Eight strictly correlated electrons in a dome-shaped cloud with an exponential core

In continuous three-dimensional space, eight electrons have a density ρ that is the sum of a part ∝ exp(−2r), holding 4, and a part ∝ √(1 − r²/36) for r < 6, holding 4. Pairs at distance d repel with w = 1/d. V is the least mean repulsion of any plan, a joint distribution of the 8 positions with density ρ.

Bounds on V are rounded outwards (lower ones down, upper ones up), and percentages come from the printed numbers.

A first bound uses only ∫r²ρ = 4·3 + 4·18 = 84. As Σ_{i<j} d² = 8Σ|r_i|² − |Σr_i|², the mean d² of the 28 pairs is at most (2/7)·84 = 24, and since w is falling and convex in d², V is at least 28 times w at that d²: V ≥ 5.71.

Upper bounds. The mean number N(r) within r is 1, 2, … at r = 0.854, 1.30, 1.82, 2.53, 3.43, 4.27, 5.04. Cut ρ into 1600 thin shells of equal weight, deal them into 200 equally likely configurations, optimize each one's angles and rotate it at random. Placing electrons at N(r) = t, 1 + t, 2 + t, … for 0 < t < 1 gives V ≤ 7.5427, the zigzag t, 2 − t, 2 + t, 4 − t, 4 + t, … gives 7.4871, and annealing the deal gives 7.4810 (5 s).

Lower bounds. Suppose w ≥ g = u(r) + u(r′) + Σ_{l≤L} K_l(r, r′) P_l(cos θ) at all radii and mutual angles θ, where each kernel K_l is positive semidefinite. Summed over all pairs and self-pairs, its term is a sum of squared multipole moments, which average at least those of ρ (zero for l > 0). So V ≥ 7∫ρu + ½∬ρρK₀ − ½Σ∫ρK_l(r, r). A semidefinite program finds g in 18 radial splines, and interval arithmetic checks it everywhere, lowering it slightly where needed. Gaps to the best plan are relative to its repulsion:
L | unknowns | V ≥ | gap | time | g at r = r′ = 2.5
0 | 171 | 6.1264 | 18% | 6 s | 0.200
1 | 342 | 7.3855 | 1.3% | 8 s | 0.278 + 0.099 cos θ
2 | 513 | 7.4763 | 0.063% | 12 s | 0.298 + 0.130 cos θ + 0.032 P₂
3 | 684 | 7.4765 | 0.060% | 13 s | 0.298 + 0.131 cos θ + 0.032 P₂
4 | 855 | no gain | 0.060% | 15 s | 0.298 + 0.130 cos θ + 0.032 P₂
Terms of g under 0.0005 in size are left out.

So 7.4765 ≤ V ≤ 7.4810. What follows is uncertified.

The bound's derivative approximates the Kantorovich potential v = δV/δρ; a trap −v would balance the repulsion. The last three columns are averages over the best plan, for an electron at r and for the count within r:
r | N(r) | ρ | v − v(5.7) | r² × outward force | distance to nearest neighbour | count's variance
0.41 | 0.20 | 0.57 | 2.15 | 0.08 | 1.7 | 0.16
0.66 | 0.60 | 0.35 | 2.02 | 0.27 | 1.5 | 0.24
1 | 1.32 | 0.18 | 1.79 | 0.68 | 1.6 | 0.22
1.4 | 2.21 | 0.085 | 1.52 | 1.29 | 1.7 | 0.59
1.7 | 2.79 | 0.050 | 1.33 | 1.76 | 1.9 | 0.26
2.2 | 3.58 | 0.023 | 1.05 | 2.49 | 2.2 | 0.36
2.9 | 4.42 | 0.010 | 0.736 | 3.35 | 2.9 | 0.24
3.5 | 5.08 | 0.0073 | 0.521 | 3.97 | 3.3 | 0.26
4.2 | 5.91 | 0.0056 | 0.318 | 4.58 | 3.9 | 0.36
4.8 | 6.69 | 0.0046 | 0.175 | 4.99 | 4.4 | 0.23
5.3 | 7.34 | 0.0035 | 0.0728 | 5.31 | 4.6 | 0.22
5.7 | 7.80 | 0.0024 | 0 | 5.58 | 5.0 | 0.16

How closely the rounded series for g follow w at r = r′ = 2.5:
θ | w | L = 1 | L = 2 | L = 4
15° | 1.532 | 0.374 | 0.452 | 0.452
30° | 0.773 | 0.364 | 0.431 | 0.431
45° | 0.523 | 0.348 | 0.398 | 0.398
60° | 0.400 | 0.328 | 0.359 | 0.359
75° | 0.329 | 0.304 | 0.319 | 0.319
90° | 0.283 | 0.278 | 0.282 | 0.282
105° | 0.252 | 0.252 | 0.252 | 0.252
120° | 0.231 | 0.229 | 0.229 | 0.229
150° | 0.207 | 0.192 | 0.205 | 0.205
180° | 0.200 | 0.179 | 0.200 | 0.200

Each program's dual is a relaxed pair distribution. In any plan 8 + 2⟨Σ_{i<j} P_l(cos θ)⟩ is a mean square, but these distributions need to keep it nonnegative only for l ≤ L:
l | L = 1 | L = 2 | L = 4 | plan
1 | 0.3 | 0.1 | 0.1 | 0.1
2 | −15 | 2.3 | 2.1 | 1.8
3 | 16 | −0.3 | 0.7 | 0.3
4 | 21 | 22 | 20 | 20
5 | −0.2 | −2.7 | −1.3 | 0.8
6 | 2.3 | 15 | 13 | 12

Some of the plan's configurations, as radii and angles from the outermost, with their repulsion before rounding:
5.8 at 0°, 4.4 at 130°, 4.3 at 128°, 2.3 at 104°, 2.2 at 102°, 1.5 at 54°, 1.5 at 52°, 0.31 at 180°: repulsion 7.47
5.6 at 0°, 4.2 at 133°, 3.8 at 123°, 3.2 at 107°, 2.0 at 82°, 1.5 at 63°, 1.3 at 51°, 0.48 at 179°: repulsion 7.51
5.4 at 0°, 4.9 at 150°, 3.4 at 105°, 3.2 at 103°, 2.0 at 82°, 1.9 at 79°, 0.94 at 32°, 0.61 at 179°: repulsion 7.48
5.3 at 0°, 4.5 at 127°, 4.3 at 124°, 2.8 at 95°, 2.5 at 90°, 1.2 at 58°, 1.1 at 54°, 0.71 at 180°: repulsion 7.48
5.1 at 0°, 4.9 at 135°, 4.0 at 114°, 2.7 at 92°, 2.6 at 90°, 1.3 at 67°, 0.89 at 46°, 0.81 at 179°: repulsion 7.47